Can He₂H⁴⁺ as a bent triatomic hold together at any size?

Nuclei 1–3, of charges 2, 2, 1, are fixed in the xy plane with R₁₂ = a, R₂₃ = a and an angle of 150° at 2, which the x axis bisects. An electron in ℝ³, at distances r₁, r₂, r₃ from them, has H = −½Δ − 2/r₁ − 2/r₂ − 1/r₃ in atomic units. Does its ground energy E(a), plus the nuclear repulsion, ever fall below He⁺'s −2? If the charges are multiplied by t, below which t* does some size fall under the scaled atom's −2t²?

Bounds are rounded outwards (lower ones down, upper ones up), with coefficients of −1/a² rounded up and sizes after "up to" rounded down. The gap comes from the printed bounds.

The point group is Cs, and no two sites are equivalent. The repulsion is u/a with u = 6/1 + 2/1.93, which with exact distances is between 7.03 and 7.04. So He₂H⁴⁺ can be bound only where B = a(−2 − E) exceeds u.

Large a. For any vector field F, ‖∇ψ + Fψ‖² ≥ 0 shows that E is above the least value of W = potential + ½div F − ½F². Take F radial, of size Z(1 − r²/(0.5a)²), within 0.5a of each nucleus Z, and zero elsewhere. There the other charges Z′, at distances xa, attract by at most Φ/a + Gr/a², with Φ = Σ Z′/x and G = Σ Z′/(x(x − 0.5)). So W ≥ −Z²/2 − Φ/a − Gr/a² + (Z²r²/2 − 2Zr)/(0.5a)². Minimizing over r leaves −Z²/2 − Φ/a − (2 + 0.25G/Z)²/(0.5a²). Outside, W is harmonic, and it jumps up on leaving a sphere, so it is no lower. With exact distances and Φ and G rounded up, E is above the least of these:
site 1: Φ = 2/1 + 1/1.93 ≈ 2.52 and G = 2/(1×0.5) + 1/(1.93×1.43) ≈ 4.37, giving −2 − 2.52/a − 13/a²;
site 2: Φ = 3/1 ≈ 3 and G = 3/(1×0.5) ≈ 6, giving −2 − 3/a − 15.2/a²;
site 3: Φ = 2/1 + 2/1.93 ≈ 3.04 and G = 2/(1×0.5) + 2/(1.93×1.43) ≈ 4.73, giving −0.5 − 3.04/a − 20.3/a².

Small a. E rises with a (Lieb–Simon) from the united atom's −12.5, so B ≤ u up to a = 7.03/10.5 ≥ 0.66. Birman–Schwinger floors carry that on. They keep 3 shells of Sturmians a site, and overstate the attraction by giving all later shells the next one's strength, 1/4:
E(0.66) ≥ −6.47 covers a ≤ 7.03/4.47, so up to 1.5.
E(1.5) ≥ −4.4 covers a ≤ 7.03/2.4, so up to 2.9.
E(2.9) ≥ −3.81 covers a ≤ 7.03/1.81, so up to 3.8.
From 3.8 on, the large-a formula gives B ≤ 7.00 ≤ 7.03. So no size of this He₂H⁴⁺ is bound. With 1 and 2 shells the steps only get to 1.6 and 2.7. It takes 3 steps with 3 shells (30 ms) and 3 steps with 4 shells (60 ms).

Charges times t, at size a/t, have t² times the energy and t³ times the repulsion, so t* = sup B/u. (Below it the cluster beats one atom and bare nuclei, though it may still break up in other ways.) The floors below use 12 shells, or where starred Neumann bracketing with a sphere around each nucleus. Between rows E rises, and a²E lies above its chord, being a minimum of functions linear in a. That gives a ceiling on B throughout the stretch from the row before. The last column, from Gaussians, is uncertified.
a | E ≥ | B ≤ | B ≤, throughout | B ≈
0.25 | −9.403 | 1.86 | 2.36 | 1.85
0.5 | −7.269 | 2.64 | 2.64 | 2.63
0.75 | −6.007 | 3.01 | 3.01 | 3.00
1 | −5.180 | 3.18 | 3.18 | 3.18
1.25 | −4.598 | 3.25 | 3.26 | 3.24
1.5 | −4.170 | 3.26 | 3.28 | 3.24
2 | −3.598 | 3.20 | 3.30 | 3.17
2.5 | −3.253 | 3.14 | 3.23 | 3.09
3 | −3.038 | 3.12 | 3.17 | 3.03
4 | −2.796 | 3.19 | 3.30 | 3.01
5 | −2.666 | 3.33 | 3.39 | 3.00
6 | −2.589 | 3.54 | 3.56 | 3.00
7.5 | −2.527 | 3.96 | 3.99 | 3.00
10 | −2.429* | 4.29 | 4.52 | 3.00
Beyond 10, the large-a formula gives B ≤ 4.52. At a = 1.25 a Sturmian trial function has E ≤ −4.583, so B reaches 3.22. The ceiling 4.52 comes from 7.5 ≤ a ≤ 10, where B is really about 3.00, so most of the slack there is in the floors. So 3.22/7.04 ≤ t* ≤ 4.52/7.03, or t* is in [0.457, 0.643], a gap of 41% of the lower end.